Enclosing the natural occupation numbers of [4]radialene

[4]Radialene, C₈H₈, is the planar ring C(CH₂)–C(CH₂)–C(CH₂)–C(CH₂), numbered 1 to 4 in that order, with C5 on C1, C6 on C2, C7 on C3 and C8 on C4. The ring atoms lie on a circle in the yz plane, with z pointing from its centre to C1 and numbers increasing from +z towards +y, and outside bonds are radial (120° angles within substituents). Its bonds, and their symmetric copies, are C1–C2 = 1.50, C1–C5 = 1.34 and C–H = 1.09 Å. Ĥ is the Coulomb Hamiltonian of 8 π electrons (48 more are frozen) in 8 orbitals: π₁² π₂² π₃² π₄² of Hartree–Fock (RHF) in cc-pVDZ, and the 4 virtual π combinations closest to the STO-3G space. Its rounded integrals define a finite-basis problem, not the continuum one. Energies are in mEh, with totals counted from E(RHF) = −307.511 Eh. The Fock levels are π₁ −514, π₂ −371, π₃ −371, π₄ −297, π₅ 155, π₆ 293, π₇ 293 and π₈ 483. Percentages are uncertified weights of vectors in excitations i → a of the RHF determinant (only the largest are listed).

ψ is the lowest of 492 ¹Ag states (in D₂h), and n₁ ≥ … ≥ n₈ are the eigenvalues of its spin-summed one-electron density matrix. Given sharp floors L under its energy and β under the next level, bound them from the energies E and occupations of trial states φ: the normalized Møller–Plesset wavefunctions through a given order. Bounds are rounded outwards. Widths are taken from the printed bounds; other table entries, intermediate steps and diagnostics use unrounded values.

As an exception, sums of occupations come from their rounded bounds. The margin (±) from Weyl's inequality is rounded up.

The second ¹Ag level (34% π₄² → π₅²), rounded down, is β = 230. A verified Cholesky factorization of Ĥ − β plus a rank-one term proves that only ψ lies below it (this step needs the whole matrix, and is not timed below). A converged Temple bound gives L ≈ −103.3362. By Eckart, the angle between φ and ψ has sin²θ ≤ (E − L)/(β − L). Half of any orbital's occupation is a probability, sin²α, and no measurement separates two states by more than their angle, so α moves by at most θ. By min–max this holds for each n_k.

Order 2 lies 6.7583 above L, so θ ≤ arcsin √(6.7583/333.336) ≈ 0.1429. Its n₅ = 0.0647 has α = 0.1809, so ψ's lies between 2 sin²(0.1809 − θ) and 2 sin²(0.1809 + θ), in [0.002, 0.203]. Its n₄ = 1.9427 has α = 1.4008, so ψ's lies between 2 sin²(1.4008 − θ) and 2 sin²(1.4008 + θ), in [1.810, 1.999]. Weyl's inequality with the trace distance gives only n₅ = 0.0647 ± 0.285, which does not even prove it positive. The last column divides by the uncertified true n₅ = 0.112.
φ | dimension | ms to find φ | E − L | θ ≤ | true θ (uncertified) | n₄ of φ | of ψ | n₅ of φ | of ψ | width/n₅
RHF | 1 | <0.1 | 103 | 0.591 | 0.38 | 2 | [1.379, 2] | 0 | [0, 0.621] | 5.5
order 1 | 51 | 0.7 | 23.8 | 0.271 | 0.19 | 1.9731 | [1.715, 2] | 0.0305 | [0, 0.296] | 2.6
order 2 | 333 | 1 | 6.76 | 0.143 | 0.10 | 1.9427 | [1.810, 1.999] | 0.0647 | [0.002, 0.203] | 1.8
order 3 | 485 | 1 | 2.05 | 0.0786 | 0.053 | 1.9227 | [1.851, 1.972] | 0.0871 | [0.034, 0.163] | 1.2
order 4 | 492 | 2 | 0.627 | 0.0434 | 0.028 | 1.9112 | [1.872, 1.944] | 0.0997 | [0.065, 0.141] | 0.68
order 6 | 492 | 2 | 0.0545 | 0.0128 | 0.0083 | 1.9019 | [1.890, 1.913] | 0.1097 | [0.098, 0.122] | 0.21
order 8 | 492 | 2 | 0.00448 | 0.00367 | 0.0025 | 1.8997 | [1.8965, 1.9030] | 0.1119 | [0.1085, 0.1153] | 0.061

With order 8's θ ≤ 0.00367:
occupation | φ's natural orbital | in φ | α | in ψ
n₁ | 100% π₁ | 1.9549 | 1.4201 | [1.9527, 1.9571]
n₂, n₃ | degenerate | 1.9286 | 1.3808 | [1.9258, 1.9314]
n₄ | 100% π₄ | 1.8997 | 1.3450 | [1.8965, 1.9030]
n₅ | 100% π₅ | 0.1119 | 0.2388 | [0.1085, 0.1153]
n₆, n₇ | degenerate | 0.0688 | 0.1866 | [0.0661, 0.0716]
n₈ | 100% π₈ | 0.0385 | 0.1393 | [0.0365, 0.0406]

The weak occupations, from n₅ on, add up to [0.277, 0.300], while 8 less the others gives [0.277, 0.300]. Between 0.02 and 1.98, a common rule for choosing active orbitals, lie n₁ to n₈, and provably no others. Lowering L by 0.1 would widen n₅ to [0.096, 0.129], by 1 to [0.066, 0.168] and by 10 to [0.009, 0.319].